Young-diagram inequalities for an SU(3) strip with three sites, one square and five hexagons per cell

For each n ∈ ℤ, the sites aₙ, bₙ and cₙ have three states (colours), P swaps two sites, and

H = Σₙ [P(aₙ, bₙ) + P(aₙ, aₙ₊₁) + P(bₙ, bₙ₊₁) + 2 [P(bₙ, cₙ₊₁) + P(cₙ, aₙ₊₂)]].

Bound the ground-state energy per cell, e, in exact rationals.

Bounds are rounded outwards (lower ones down, upper ones up). The gap and percentages come from the printed bounds.

Averaged over n, let x = ⟨P(aₙ, bₙ)⟩, y = ⟨P(aₙ, aₙ₊₁) + P(bₙ, bₙ₊₁)⟩/2 and z = ⟨P(bₙ, cₙ₊₁) + P(cₙ, aₙ₊₂)⟩/2, so that e = x + 2y + 4z. A block here is two groups of sites, with one coupling inside each and one between them. The sum P(A) of all swaps in a group equals Σ(column − row) over the boxes of its Young diagram, which has at most three rows and is written by row lengths. The swaps across are P(A; B) = P(A ∪ B) − P(A) − P(B), and α⊗β → γ gives the diagrams of A, B and A ∪ B. A block's lowest level, averaged over its images under the lattice's symmetries, is a linear inequality on the means, and a linear program combines these.

Single bonds give x ≥ −1, y ≥ −1 and z ≥ −1, so e ≥ −1 − 2 − 4 = −7. Such blocks of three gain nothing in x, y and z alone.

Blocks of four sites:
- P(a₁, b₂; b₁, a₂) is least for [11]⊗[2] → [211], at −2 + 1 − 1 = −2, tied with [2]⊗[11] → [211] and [2]⊗[2] → [22], so x + y ≥ −1 (the last optimum had −2).
- P(b₁, b₃, c₃; b₂) is least for [21]⊗[1] → [211], at −2 − 0 = −2, so 2y + z ≥ −2 (was −3).
Then e = (x + y) + (1/2)(2y + z) + (7/2)z ≥ −1 − 1 − 7/2 = −11/2 = −5.5. An optimal point is x = −1/2, y = −1/2, z = −1.

Blocks of five sites:
- P(b₁, a₂, b₃, c₃; b₂) is least for [22]⊗[1] → [221], at −2 − 0 = −2, tied with [31]⊗[1] → [311], so x + 2y + z ≥ −2 (was −5/2).
Then e = (x + 2y + z) + 3z ≥ −2 − 3 = −5. An optimal point is x = −1, y = 0, z = −1. Such blocks of six gain nothing in x, y and z alone.

All two-group blocks of up to six among nine consecutive sites (ordered a₁, b₁, c₁, a₂, …), with 16 unknowns, stay at −5.

From above, take products of antisymmetrized blocks. A swap is −1 inside one, and between blocks its mean is the chance of equal colours. Periods of 1, 2, 3 and 4 cells were searched.
- Single sites, repeated every two cells: give colour 1 to a₁, b₂, c₂ and colour 2 to b₁, c₁, a₂. Then x = 0, y = 0 and z = 0, so e ≤ 0.
- Pairs, repeated every three cells: antisymmetrize c₁a₃ in colours {1, 2}, c₂a₄ in colours {1, 3} and c₃a₅ in colours {2, 3}; give colour 1 to b₂, colour 2 to b₁ and colour 3 to b₃. Then x = 0, y = (3×1/4 + 3×0)/6 = 1/8 and z = (3×0 − 3×1)/6 = −1/2, so e ≤ −7/4 = −1.75.
- Up to three sites, repeated every cell: antisymmetrize b₁c₂a₄ in a singlet. Then x = 1/3, y = 1/3 and z = −1, so e ≤ −3.

Numerically, weighted clusters of 9 sites certify e ≥ −4.683 (0.6 s for the best cluster tried), and a matrix-product state of bond dimension 32 certifies e ≤ −3.587 (8 s). The gap between the rational bounds −5 and −3 is 2.00, about 34% of the best upper bound's depth below the infinite-temperature energy of 7/3.

The matrix-product state has x = 0.192, y = −0.147 and z = −0.871 (uncertified).

With coupling J on the z bonds, e = x + 2y + 2Jz. The inequalities above give:

J | optimal x, y, z | e ≥
0 to 1/2 | 0, −1, 0 | −2
1/2 to 4 | −1, 0, −1 | −1 − 2J